A ground-state bootstrap for a spin-½ chain with XXZ and ZX terms

Each site n ∈ ℤ has a spin ½, with Pauli matrices Xₙ, Yₙ, Zₙ, and

H = Σₙ [−XₙXₙ₊₁Zₙ₊₂ + 0.5 ZₙXₙ₊₁].

Without a trial state, bound ⟨XₙXₙ₊₁Zₙ₊₂⟩ and the energy per site, e, in every translation-invariant ground state.

Bounds are rounded outwards (lower ones down, upper ones up). Widths and percentages come from the printed bounds.

A ground state is stationary and no local operator A can lower its energy, so ⟨[H, A]⟩ = 0 and ⟨A†[H, A]⟩ ≥ 0. Here

[H, Xₙ] = 2i(0.5YₙXₙ₊₁ − Xₙ₋₂Xₙ₋₁Yₙ),
[H, Yₙ] = 2i(0.5Zₙ₋₁Zₙ − 0.5XₙXₙ₊₁ + Xₙ₋₂Xₙ₋₁Xₙ − Xₙ₋₁ZₙZₙ₊₁ − ZₙXₙ₊₁Zₙ₊₂),
[H, Zₙ] = 2i(−0.5Zₙ₋₁Yₙ + Xₙ₋₁YₙZₙ₊₁ + YₙXₙ₊₁Zₙ₊₂).

A semidefinite program over locally translation-invariant density matrices on four spins gives only ⟨XₙXₙ₊₁Zₙ₊₂⟩ ≥ −0.708. Each line adds one equation, or the real part of one inequality, rescaled and with its strings translated to the origin. It was picked for its gain and brevity, from up to 12 violated ones tried at that step. Its value at the previous optimum and the program's new bound follow. Any last steps that gained almost nothing are left out.
- A = X₁Y₂: ⟨Z₁X₂ − 8X₁X₂Z₃⟩ ≤ 0 (was 5.66), and now ⟨XₙXₙ₊₁Zₙ₊₂⟩ ≥ −0.089.
- A = X₁Z₂: ⟨X₁X₂Z₃⟩ ≥ 0 (was −0.09), and now ⟨XₙXₙ₊₁Zₙ₊₂⟩ ≥ −0.001.

Starting afresh from e ≤ 1.001:
- A = 3Y₂ − iZ₁Z₂: ⟨10Z₁X₂ − 29X₁X₂Z₃ − 6X₁Y₂Y₃ − 6Z₁X₃Z₄⟩ ≤ −3 (was 36.00), and now e ≤ 0.191.
- A = Y₂ + 2iZ₁Z₂: ⟨5Z₁X₂ − 11X₁X₂Z₃ + 4X₁Y₂Y₃ + 4Z₁X₃Z₄⟩ ≤ 2 (was 7.44), and now e ≤ 0.080.
- A = Z₁Y₂: ⟨3Z₁X₂ − 2X₁X₂Z₃⟩ ≤ 0 (was 1.53), and now e ≤ 0.001.
No short condition was found that clearly improves ⟨XₙXₙ₊₁Zₙ₊₂⟩ ≤ 0.708.

The state may be averaged over complex conjugation, which settles many equations. With the remaining ones that fit the window (for single strings A within it), and the inequalities of all A on k adjacent spins, the bounds are as follows. Widths are those of e, relative to the estimate |e| ≈ 0.77801 from the trial state below.

spins | k | equations | ⟨XₙXₙ₊₁Zₙ₊₂⟩ | e | width / |e| | time
3 | 1 | 1 | −0.177 to 1 | −1.119 to 0.001 | 144% | 0.08 s
4 | 2 | 6 | −0.001 to 0.708 | −0.958 to −0.189 | 99% | 0.1 s
5 | 3 | 28 | 0.345 to 0.567 | −0.8417 to −0.503 | 44% | 2 s
6 | 3 | 121 | 0.352 to 0.559 | −0.828 to −0.509 | 41% | 22 s

A matrix-product state of bond dimension 32 has ⟨XₙXₙ₊₁Zₙ₊₂⟩ = 0.4839 and proves e ≤ −0.77801. On five spins:

conditions | ⟨XₙXₙ₊₁Zₙ₊₂⟩
equations only | −0.576 to 0.576
equations, k = 1 | −0.159 to 0.576
equations, k = 2 | −0.001 to 0.576
equations, k = 3 | 0.345 to 0.567
e ≤ −0.77801 only | 0.449 to 0.568
equations, k = 3, e ≤ −0.77801 | 0.459 to 0.559

The interval from commutators, of width 0.222, is 1.9 times wider than the one from the trial energy, of width 0.119. On five spins positivity alone gives e ≥ −0.8439, and commutators raise that to −0.8417, closing about 3% of its gap to −0.77801. Without a trial state, the best bounds are 0.352 ≤ ⟨XₙXₙ₊₁Zₙ₊₂⟩ ≤ 0.559 and −0.828 ≤ e ≤ −0.509. They come from the first table's row for six spins. The programs' certificates are not printed.